Thermal magnetization of the spin-½ transverse-field Ising ferromagnet on the triangular tube at T = 8

The infinite triangular tube has sites A, B and C in each cell (x). With a bare letter meaning cell 0, the bonds of type 1 are the translates of A–A(1), B–B(1) and C–C(1); those of type 2 are the translates of A–B, A–C and B–C. Each site has Pauli matrices X, Y, Z, and H is the sum of −XᵢXⱼ over bonds of type 1, −2 XᵢXⱼ over bonds of type 2 and −3 Zᵢ over sites. Bound ⟨Z₁⟩, where spin 1 is on A, in any equilibrium state at temperature T = 8 that has all of H's symmetries.

Bounds are rounded outwards (lower ones down, upper ones up), unless marked "about". Gaps come from the printed numbers.

In equilibrium no local operator a can lower the free energy, which gives the energy–entropy balance ⟨a†[H,a]⟩/T ≥ ⟨a†a⟩ ln(⟨a†a⟩/⟨aa†⟩). The right side is convex, and so at least its tangent (1 + t)⟨a†a⟩ − c⟨aa†⟩ whenever c ≥ eᵗ.

Number the nearby sites 2 = B, 3 = A(1), 4 = A(−1), 5 = C, 6 = B(1), 7 = B(−1). Then [H, X₁] = −6iY₁ and [H, Z₁] = 2iY₁X₃ + 2iY₁X₄ + 4iY₁X₂ + 4iY₁X₅, and so on. Symmetry, with complex conjugation, reduces the averages needed below to m₁ = ⟨Z₁⟩, m₂ = ⟨X₁X₂⟩ and m₃ = ⟨X₁X₃⟩. Each inequality is scaled to whole numbers.

For a lower bound:
a = X₂ + iY₂ has ⟨a†a⟩ = 2 − 2m₁, ⟨aa†⟩ = 2 + 2m₁ and ⟨a†[H,a]⟩ = −12 + 12m₁ + 8m₂ + 4m₃, and with t = 0, c = 1 gives −3 + 11m₁ + 2m₂ + m₃ ≥ 0.
As no m exceeds 1 in size, m₁ ≥ 0.

For an upper bound:
a = X₂ − iY₂ has ⟨a†a⟩ = 2 + 2m₁, ⟨aa†⟩ = 2 − 2m₁ and ⟨a†[H,a]⟩ = 12 + 12m₁ + 8m₂ + 4m₃, and with t = 3/2, c = 9/2 gives 11 − 25m₁ + 2m₂ + m₃ ≥ 0.
As no m exceeds 1 in size, m₁ ≤ 14/25, about 0.560.

Imposing this for every a on k connected sites, at 12 equally spaced t up to ±1.1, with stationarity and positive density matrices on k + 1 sites, is a semidefinite program. Gaps are relative to a 14-site cluster's uncertified 0.34.
k | shapes of k sites | unknown averages | m₁ ≥ | m₁ ≤ | gap | time
1 | 1 | 7 | 0.164 | 0.504 | 100% | 0.05 s
2 | 2 | 28 | 0.261 | 0.396 | 40% | 0.2 s
3 | 3 | 173 | 0.290 | 0.375 | 25% | 3 s

At k = 3, the range is [−0.925, 0.832] without the balance inequalities, [0.290, 0.633] with only the negative t, [0.228, 0.375] with only the positive t, and [0.285, 0.381] with four t up to ±0.9. Leaving out stationarity gives [0.281, 0.387]. At other temperatures, with the t spaced to suit, it is [0.090, 0.096] at T = 32, [0.170, 0.193] at T = 16, [0.406, 0.603] at T = 4 and [0.467, 0.730] at T = 2.